Grand potential of free fermions on a three-dimensional net with coordination 4 and 5 at T = 1/4

The infinite net has sites A, B and C in each cell (r₁,r₂,r₃). The bonds are A–B, A–B(0,−1,0), A–C(1,0,0), A–C(0,0,−1), A–C(1,−1,−1), B–C, B–C(0,1,0) and their translates, where a bare letter means cell 0. Spinless fermions hop with the one-particle matrix h, whose elements are −1 on every bond, with site energies 1 on A, C and −1 on B measured from the chemical potential. With Boltzmann's constant 1, bound W = 1/6 − T ln 2 − Ω, where Ω is the grand potential per site.

Bounds are rounded outwards (lower ones down, upper ones up), and the gaps between them come from the printed numbers.

Over h's eigenvalues ε, Ω = ⟨ε⟩/2 − T⟨ln 2cosh(ε/2T)⟩. So W is the mean of g(x) = (1/4) ln cosh(2√x) over the spectrum of x = h². As a sum of T ln(1 + x/ν²) over Matsubara frequencies ν, g has derivatives of alternating sign. The largest absolute row sum of h is 6, so x ≤ 36.

Summing the squares in a row of hᵏ gives the diagonal of h²ᵏ.
At A and C, h²: 6×1² = 6; h⁴: 6² + 4×2² + 16×1² = 68; h⁶: 4×12² + 2×10² + 2×3² + 21×2² + 32×1² = 910; h⁸: 68² + 3×30² + 28² + 2×20² + 2×19² + 4×18² + 5×16² + 2×14² + 8² + 2×7² + 6² + 14×4² + 16×3² + 39×2² + 36×1² = 13356.
At B, h²: 5×1² = 5; h⁴: 5² + 2×2² + 12×1² = 45; h⁶: 4×10² + 5² + 12×2² + 40×1² = 513; h⁸: 45² + 2×26² + 8×16² + 4×14² + 2×6² + 10×4² + 16×3² + 26×2² + 44×1² = 6733.

For k = 0, 1, …, the moments mₖ = ⟨xᵏ⟩ begin 1, 17/3, 181/3, 2333/3, 33445/3, 514217/3, 8309845/3, 139406977/3. The means of (36 − x)xᵏ begin 91/3, 431/3, 4183/3, 50543/3, 689803/3, 10201967/3.

A Gauss, Radau or Lobatto rule replaces the spectrum by a few weighted nodes with the same moments up to order K, fixing none, one or both ends of x's range as nodes. The others are the roots of a polynomial that is orthogonal under the weight which vanishes at those ends. The rule integrates a Hermite interpolant of g, whose remainder has one sign, so rules with a node at 0 give lower bounds and the others upper bounds.
K = 1: Lobatto gives (91/108) g(0) + (17/108) g(36), so W ≥ 0.444.
   Gauss gives g(17/3), so W ≤ 1.017.
K = 2: Radau gives (254/543) g(0) + (289/543) g(181/17), so W ≥ 0.776.
   Radau gives 0.9702 g(431/91) + (254/8535) g(36) ≈ 0.888 + 0.084, so W ≤ 0.972.
K = 3: Lobatto gives 0.4314 g(0) + 0.5630 g(4183/431) + 0.005637 g(36) ≈ 0 + 0.779 + 0.016, so W ≥ 0.795.
   Gauss, from the roots of 127x² − 1961x + 3450, gives 0.6803 g(2.025) + 0.3197 g(13.42) ≈ 0.367 + 0.530, so W ≤ 0.897.
K = 4: Radau, from the roots of 575x² − 12191x + 50888, gives 0.3242 g(0) + 0.4911 g(5.714) + 0.1847 g(15.49) ≈ 0 + 0.502 + 0.331, so W ≥ 0.833.
   Radau, from the roots of 16241x² − 233045x + 357212, gives 0.6416 g(1.745) + 0.35714 g(12.604) + 0.001267 g(36) ≈ 0.3134 + 0.5721 + 0.0036, so W ≤ 0.890.
K = 5: Lobatto, from the roots of 357212x² − 7156977x + 27570925, gives 0.3085 g(0) + 0.4773 g(5.204) + 0.21394 g(14.832) + 0.0002652 g(36) ≈ 0 + 0.4617 + 0.3749 + 0.0007, so W ≥ 0.837.
   Gauss, from the roots of 24746x³ − 647397x² + 4085245x − 3334242, gives 0.4965 g(0.9556) + 0.38833 g(8.3797) + 0.1152 g(16.83) ≈ 0.1591 + 0.4948 + 0.2163, so W ≤ 0.871.

Gaps are relative to the last row's midpoint, W ≈ 0.857, and some odd K are skipped.
K | W ≥ | W ≤ | gap/W
6 | 0.847 | 0.868 | 2.5%
7 | 0.849 | 0.862 | 1.5%
8 | 0.8531 | 0.8612 | 0.95%
10 | 0.8552 | 0.8587 | 0.41%
12 | 0.8560 | 0.8576 | 0.19%
14 | 0.85640 | 0.85707 | 0.078%
These rules and 14 exact moments took 0.3 s. The high-temperature series begins 17/6 − 181/9 + 37328/135 − 909704/189 ≈ −4554, with growing terms. At K = 8, knowing only x ≤ 72 gives W ≤ 0.8616, and having no ceiling W ≤ 0.8620, which multiply the gap by 1.0 and 1.1.

Now reverse the hopping's sign on the A–C(1,−1,−1) bonds.
At A and C, h²: 6×1² = 6; h⁴: 6² + 4×2² + 16×1² = 68; h⁶: 4×12² + 2×10² + 4×4² + 3×3² + 19×2² + 31×1² = 974.
At B, h²: 5×1² = 5; h⁴: 5² + 2×2² + 12×1² = 45; h⁶: 4×10² + 5² + 16×2² + 40×1² = 529.
The moments become 1, 17/3, 181/3, 2477/3, 40229/3, 246579, …, first differing at m₃. With the same K for both models, it takes K = 9 to prove that this lowers Ω, by W ≥ 0.8618 against the old bound, W ≤ 0.8590.